Two bosons and an impurity in a one-dimensional trap

Two identical bosons A of mass 3 and an atom B of mass 4 move on a continuous line, each in a harmonic trap with ħ = ω = 1. Pairs repel by gδ(x − x′), with g(AA) = 3 and g(AB) = 2. E is the lowest level of odd parity of the internal motion, without the centre of mass's ½.

Bounds are rounded outwards (lower ones down, upper ones up). Gaps come from the printed numbers.

In mass-scaled coordinates this is a plane oscillator, where a pair of reduced mass μ makes a δ line of strength γ = g√μ: 3√(3/2) = 3.6742 for AA and 2√(12/7) = 2.6186 for AB. Each ordering fills a wedge of angle φ, with cos²φ = (3/2) × (12/7)/3² = 2/7 (57.69°) for AAB and cos²φ = (12/7) × (12/7)/4² = 9/49 (64.62°) for ABA. Free levels are 2, 4, 4, 6, 6, 6, 8, 8, …, and hard cores on all three pairs give 1 + 180°/57.69° in AAB, so 2 ≤ E ≤ 4.121.

In the free state with (1, 0) quanta along and across AA, √π V = 3.6742 + 2 × 2.6186 × 2/7 ≈ 5.171, so first order estimates 2 + 5.171/√π = 4.917, beyond even the hard-core value.

Weinstein weakens each line by letting it act on only n Hermite modes. With G their free resolvent, each negative eigenvalue of 1/γ + G(ε) is a level lifted above ε. Take ε = 3.25 and the mode x exp(−x²/2), which leaves 1.75 for the motion across. On one line G = Γ(−0.625)/2Γ(−0.125) = 0.21754. Between lines whose directions differ by θ, √π G = Σⱼ C(2j, j) 4⁻ʲ cos²ʲ⁻¹θ (cos²θ − 2j sin²θ)/(2j + 2 − ε):
AA and AB, θ = 57.69°: √(2/7) × [−1/1.25 − (4/7)/0.75 − (27/98)/2.75 − (5/49)/4.75 − (95/2744)/6.75 + …], so the whole series gives G = −0.50979
AB and the other AB, θ = 180° − 64.62°: −√(9/49) × [−1/1.25 − (71/98)/0.75 − (4077/19208)/2.75 − 0.0497/4.75 − 0.0108/6.75 + …], so G = 0.44866.
On AA and the normalized sum of the AB modes (whose coupling to AA gains √2), 1/γ + G = [[0.27217 + 0.21754, −0.72095], [−0.72095, 0.38188 + 0.21754 + 0.44866]], with eigenvalues −0.0042 and 1.54. Of one free level under 3.25, none can stay, so E ≥ 3.25. At 3.3, [[0.536, −0.732], [−0.732, 1.104]] lifts zero of one, too few.

Rayleigh–Ritz with polynomials in each wedge's polar coordinates gives upper bounds. Gaps are relative to the shift from 2, about 1.36.
n | trial functions | lower | upper | gap | time
1 | 4 | 3.25 | 3.85 | 44% | 40 ms
2 | 12 | 3.354 | 3.374 | 1.5% | 50 ms
4 | 40 | 3.36048 | 3.36111 | 0.046% | 60 ms
8 | 84 | 3.361019 | 3.361096 | 0.0057% | 0.10 s
16 | 180 | 3.361084 | 3.361096 | 0.00088% | 0.14 s
32 | 288 | 3.3610934 | 3.3610952 | 0.00013% | 0.36 s
So 3.3610934 ≤ E ≤ 3.3610952. Eight modes give 2.348 without AA (whose trial ⟨V⟩ is 0.335) and 2.735 without AB (whose trial ⟨V⟩ is 0.222).

The same methods enclose the other low levels of this symmetry.
level | free | bounds (lower at n = 8) | all cores hard
second | 4 | [5.25828, 5.25860] | 3 + 180°/57.69° ≈ 6.120 in AAB
third | 4 | [5.626409, 5.626414] | 1 + 360°/64.62° ≈ 6.571 in ABA
fourth | 6 | [6.617347, 6.617349] | 1 + 360°/57.69° ≈ 7.240 in AAB
fifth | 6 | [7.18018, 7.18099] | 5 + 180°/57.69° ≈ 8.120 in AAB
sixth | 6 | [7.555384, 7.555405] | 3 + 360°/64.62° ≈ 8.571 in ABA

Scaling all couplings:
g(AA), g(AB) | lower at n = 16 | upper
0.3, 0.2 | 2.2658998 | 2.2659001
1.5, 1 | 2.9517253 | 2.9517310
6, 4 | 3.690385 | 3.690398
30, 20 | 4.0281114 | 4.0281196